Magnetization steps of spins 1/2 on an 11-site fragment of the triangular lattice

All 11 sites have spin s = 1/2. H = Σ J Sᵢ·Sⱼ over 17 bonds:
J = 1 on the path 3–4–…–7, 1–2, 1–4, 1–5, 2–5, 2–6, 3–8, 3–9, 4–9, 6–10, 7–10, 7–11, 8–9, 10–11
Bound the lowest energy E(S) of each total spin. With M the total Sᶻ, which M are provably the ground state's in H − hM?

Bounds on E(S) are rounded outwards (lower ones down, upper ones up), and the largest ε is rounded up. Gaps, steps and percentages come from the printed numbers.

The polarized state has E(11/2) = 17×0.25 = 4.25. A magnon Σ uᵢS⁻ᵢ lowers this by ε if εuᵢ = Σⱼ J sⱼ(uᵢ − uⱼ). Here Σⱼ J sⱼ is 1.5 on {1,2,3,7,9,10}, 2 on {4,5,6} and 1 on {8,11}, which leads to ε(ε − 3/2)(ε − 2)²(ε² − 2ε + 1/4)(ε² − 4ε + 7/2)(ε³ − (11/2)ε² + (17/2)ε − 11/4) = 0. The largest ε is the top root of ε³ − (11/2)ε² + (17/2)ε − 11/4, just under 2.8808. Magnons are bosons whose hard cores and SᶻSᶻ repulsion (J > 0) only raise the energy, so E(11/2 − k) ≥ 4.25 − 2.8808k, and ε is the saturation field.

For S = 7/2, split H − 2.5M into solvable pieces, whose minima add up to a lower bound. S(A) sums the spins on the sites A, and a ⊗ b → c gives the sizes of two spins and of their sum. M′ is a piece's own M:
  0.8 S₁·S₂ − 0.8M′ is least at 1/2 ⊗ 1/2 → 0: 0.8×(−0.75) − 0.8×0 = −0.6
  0.8 S₃·S₈ − 0.8M′ is least at 1/2 ⊗ 1/2 → 0: 0.8×(−0.75) − 0.8×0 = −0.6; likewise S₇·S₁₁, S₈·S₉ and S₁₀·S₁₁
  0.1 S₄·S(1,3,9) − 0.2M′ is least at 1/2 ⊗ 3/2 → 1: 0.1×(−1.25) − 0.2×1 = −0.325; likewise S₆·S(2,7,10)
  0.1 S₄·S(1,3,5,9) is least at 1/2 ⊗ 2 → 3/2: 0.1×(−1.5) = −0.15; likewise S₆·S(2,5,7,10)
  0.1 S₅·S(4,6) is least at 1/2 ⊗ 1 → 1/2: 0.1×(−1) = −0.1
  0.1 S(1,2,5)² − 0.3M′ is least at spin 1/2: 0.1×0.75 − 0.3×(1/2) = −0.075
  0.4 S(1,4,5)² − 1.1M′ is least at spin 1/2: 0.4×0.75 − 1.1×(1/2) = −0.25; likewise S(2,5,6)²
  0.4 S(3,4,9)² − 1.2M′ is least at spin 1/2: 0.4×0.75 − 1.2×(1/2) = −0.3; likewise S(6,7,10)²
  0.1 S(3,8,9)² − 0.3M′ is least at spin 1/2: 0.1×0.75 − 0.3×(1/2) = −0.075; likewise S(7,10,11)²
Bonds in several pieces get their full J: 0.8 + 0.2 = 1 on 1–2, 1–5, 3–8, 3–9; 0.8 + 2×0.1 = 1 on 1–4, 3–4, 4–5 (and bonds equivalent by symmetry). The pieces' fields total 1.1 + 0.8 + 0.3 + 0.2 = 2.4 on 1, 2; 1.2 + 0.8 + 0.3 + 0.2 = 2.5 on 3, 7, 9, 10; 1.2 + 1.1 + 0.2 = 2.5 on 4, 6; 2×1.1 + 0.3 = 2.5 on 5; 2×0.8 + 0.3 = 1.9 on 8, 11. The field missing on single spins costs at most 2×0.1×(1/2) + 2×0.6×(1/2) = 0.7. Subtract the squares' s(s+1) terms, 4.275. The sum is −0.6 − 4×0.6 − 2×0.325 − 2×0.15 − 0.1 − 0.075 − 2×0.25 − 2×0.3 − 2×0.075 − 0.7 − 4.275 = −10.35, so at M = S, E(S) ≥ −10.35 + 2.5S.

A moment bound minimizes ⟨H⟩ requiring only ⟨O†O⟩ ≥ 0 for spin polynomials O of a given degree (at degree 3, scalars and vectors on connected sites), and that S² acts as S(S+1) in the moments used. From degree 2 it also uses two facts about a sector's lowest state: ⟨[H, Sᵢ·Sⱼ×Sₖ]⟩ = 0, and ⟨[O, [H, O]]⟩ ≥ 0 for O = Σ c Sᵢ·Sⱼ. At S = 7/2 the sizes are 21 (<0.1 s), 277 (0.2 s) and 537 (0.3 s) moments. Certified bounds on E(S), with the pieces retuned for each S:
S | multiplets | magnons ≥ | pieces ≥ | degree 1 ≥ | degree 2 ≥ | degree 3 ≥ | trial ≤
9/2 | 10 | 1.369 | 1.250 | −2.615 | 1.361 | 1.369 | 1.370
7/2 | 44 | −1.512 | −1.594 | −4.486 | −1.132 | −1.104 | −1.100
5/2 | 110 | −4.393 | −3.750 | −5.914 | −2.759 | −2.632 | −2.574
3/2 | 165 | −7.274 | −5.150 | −6.914 | −4.026 | −3.869 | −3.833
1/2 | 132 | −10.154 | −5.250 | −7.387 | −4.792 | −4.776 | −4.775

Relative to the spectrum's width, about 4.25 + 4.775 = 9.025, the worst gaps to the trial energies are 60% for magnons (at S = 1/2), 15% for pieces (at S = 3/2), 44% for degree 1 (at S = 9/2), 2.1% for degree 2 (at S = 3/2) and 0.64% for degree 3 (at S = 5/2).

M = S is lowest wherever its trial energy − hS is below the lower bound − hS′ of every other spin S′. That proves these steps below saturation:
  M = 1/2 between h = 0 and −3.869 + 4.775 = 0.906
  M = 3/2 between h = −3.833 + 4.776 = 0.943 and −2.632 + 3.833 = 1.201
  M = 5/2 between h = −2.574 + 3.869 = 1.295 and −1.104 + 2.574 = 1.47
  M = 7/2 between h = −1.1 + 2.632 = 1.532 and 1.369 + 1.1 = 2.469
  M = 9/2 between h = 1.37 + 1.104 = 2.474 and 4.25 − 1.37 = 2.88
The widest of these, at 7/11 of the full M, spans 33% of the saturation field.